Testing ten moments of three boson modes

The a are boson annihilation operators. Does any state have these means?
  (a) ⟨a₂a₃⟩ = −0.05, ⟨a₁a₃²⟩ = 0.2, ⟨a₂†a₂⟩ = 0.95, ⟨a₃†a₃⟩ = 0.35, ⟨a₂†a₂²⟩ = 0.2, ⟨a₂†a₁a₃⟩ = −0.6, ⟨a₂†a₂a₃⟩ = 0.1, ⟨a₂†²a₂²⟩ = 0.3, ⟨a₂†a₁a₂a₃⟩ = 0.3, ⟨a₁†a₃†a₁a₃⟩ = 0.5
  (b) ⟨a₂a₃⟩ = 0, ⟨a₁a₃²⟩ = 0, ⟨a₂†a₂⟩ = 0.5, ⟨a₃†a₃⟩ = 0.35, ⟨a₂†a₂²⟩ = 0.2, ⟨a₂†a₁a₃⟩ = 0.1, ⟨a₂†a₂a₃⟩ = 0.1, ⟨a₂†²a₂²⟩ = 0.2, ⟨a₂†a₁a₂a₃⟩ = 0, ⟨a₁†a₃†a₁a₃⟩ = 0.05
  (c) ⟨a₂a₃⟩ = 0.22, ⟨a₁a₃²⟩ = −0.1, ⟨a₂†a₂⟩ = 0.14, ⟨a₃†a₃⟩ = 0.5, ⟨a₂†a₂²⟩ = 0.1, ⟨a₂†a₁a₃⟩ = 0.1, ⟨a₂†a₂a₃⟩ = −0.2, ⟨a₂†²a₂²⟩ = 0.18, ⟨a₂†a₁a₂a₃⟩ = 0, ⟨a₁†a₃†a₁a₃⟩ = 0.18
  (d) ⟨a₂a₃⟩ = −0.2, ⟨a₁a₃²⟩ = −0.1, ⟨a₂†a₂⟩ = 0.1, ⟨a₃†a₃⟩ = 1.48, ⟨a₂†a₂²⟩ = 0.16, ⟨a₂†a₁a₃⟩ = 0.04, ⟨a₂†a₂a₃⟩ = 0.1, ⟨a₂†²a₂²⟩ = 0.18, ⟨a₂†a₁a₂a₃⟩ = −0.1, ⟨a₁†a₃†a₁a₃⟩ = 0.08

(a) For A = x₁·a₂ + x₂·a₃† + x₃·a₁a₃ + x₄·a₂†a₂ with real x, every state has ⟨A†A⟩ = xᵀMx ≥ 0. Here Mᵢⱼ is the real part of ⟨Oᵢ†Oⱼ⟩, for the operators O in A. The given means are real, so the adjoint of each operator has the same mean:
  M₁₁ = ⟨a₂†a₂⟩; M₁₂ = ⟨a₂a₃⟩; M₁₃ = ⟨a₂†a₁a₃⟩; M₁₄ = ⟨a₂†a₂²⟩
  M₂₂ = 1 + ⟨a₃†a₃⟩; M₂₃ = ⟨a₁a₃²⟩; M₂₄ = ⟨a₂†a₂a₃⟩
  M₃₃ = ⟨a₁†a₃†a₁a₃⟩; M₃₄ = ⟨a₂†a₁a₂a₃⟩
  M₄₄ = ⟨a₂†a₂⟩ + ⟨a₂†²a₂²⟩
With the given numbers, M = [[0.95, −0.05, −0.6, 0.2], [−0.05, 1.35, 0.2, 0.1], [−0.6, 0.2, 0.5, 0.3], [0.2, 0.1, 0.3, 1.25]]. No principal 2 × 2 minor is negative. Completing squares,
  20xᵀMx = (2/5)(−6x₁ + 2x₂ + 5x₃ + 3x₄)² + (1/115)(23x₁ + 19x₂ + 56x₄)² + (1/2944)(256x₂ − 111x₄)² − (1287/128)x₄².

The squared forms are independent, so a negative coefficient makes xᵀMx negative for some x, and no state has these means. For example, A = 2a₂ + 3a₁a₃ − a₂†a₂ demands 5⟨a₂†a₂⟩ + 12⟨a₂†a₁a₃⟩ − 4⟨a₂†a₂²⟩ − 6⟨a₂†a₁a₂a₃⟩ + 9⟨a₁†a₃†a₁a₃⟩ + ⟨a₂†²a₂²⟩ ≥ 0, but 5·0.95 + 12·(−0.6) − 4·0.2 − 6·0.3 + 9·0.5 + 0.3 = −0.25.

(b) With the given numbers, M = [[0.5, 0, 0.1, 0.2], [0, 1.35, 0, 0.1], [0.1, 0, 0.05, 0], [0.2, 0.1, 0, 0.7]]. Completing squares,
  20xᵀMx = (2x₁ + x₃)² + (2/3)(3x₁ + 2x₄)² + (2/51)(3x₂ + 17x₄)² + (453/17)x₂².

No square has a negative coefficient, which proves nothing by itself. But the means are those of (−2a₂† − a₃† + a₁†a₂† − a₁†a₃† − 2a₁†² − a₂†a₃† − a₂†² + a₃†²)|0⟩, of squared norm 20.

(c) With the given numbers, M = [[0.14, 0.22, 0.1, 0.1], [0.22, 1.5, −0.1, −0.2], [0.1, −0.1, 0.18, 0], [0.1, −0.2, 0, 0.32]]. Completing squares,
  50xᵀMx = (1/9)(5x₁ − 5x₂ + 9x₃)² + (1/16)(5x₁ − 10x₂ + 16x₄)² + (1/55152)(383x₁ + 2434x₂)² − (15874/383)x₂².

No state has these means: A = 3a₂ − a₃† − 2a₁a₃ − a₂†a₂ demands 1 − 6⟨a₂a₃⟩ + 10⟨a₂†a₂⟩ + ⟨a₃†a₃⟩ − 12⟨a₂†a₁a₃⟩ + 4⟨a₁a₃²⟩ + 2⟨a₂†a₂a₃⟩ − 6⟨a₂†a₂²⟩ + 4⟨a₂†a₁a₂a₃⟩ + 4⟨a₁†a₃†a₁a₃⟩ + ⟨a₂†²a₂²⟩ ≥ 0, but 1 − 6·0.22 + 10·0.14 + 0.5 − 12·0.1 + 4·(−0.1) + 2·(−0.2) − 6·0.1 + 4·0.18 + 0.18 = −0.12.

(d) With the given numbers, M = [[0.1, −0.2, 0.04, 0.16], [−0.2, 2.48, −0.1, 0.1], [0.04, −0.1, 0.08, −0.1], [0.16, 0.1, −0.1, 0.28]]. Completing squares,
  50xᵀMx = (1/4)(2x₁ − 5x₂ + 4x₃ − 5x₄)² + (1/16)(8x₁ − 15x₂ + 21x₄)² + (1/26544)(1659x₂ + 295x₄)² − (38308/1659)x₄².

No state has these means: A = a₂ − a₁a₃ − a₂†a₂ demands 2⟨a₂†a₂⟩ − 2⟨a₂†a₁a₃⟩ − 2⟨a₂†a₂²⟩ + 2⟨a₂†a₁a₂a₃⟩ + ⟨a₁†a₃†a₁a₃⟩ + ⟨a₂†²a₂²⟩ ≥ 0, but 2·0.1 − 2·0.04 − 2·0.16 + 2·(−0.1) + 0.08 + 0.18 = −0.14.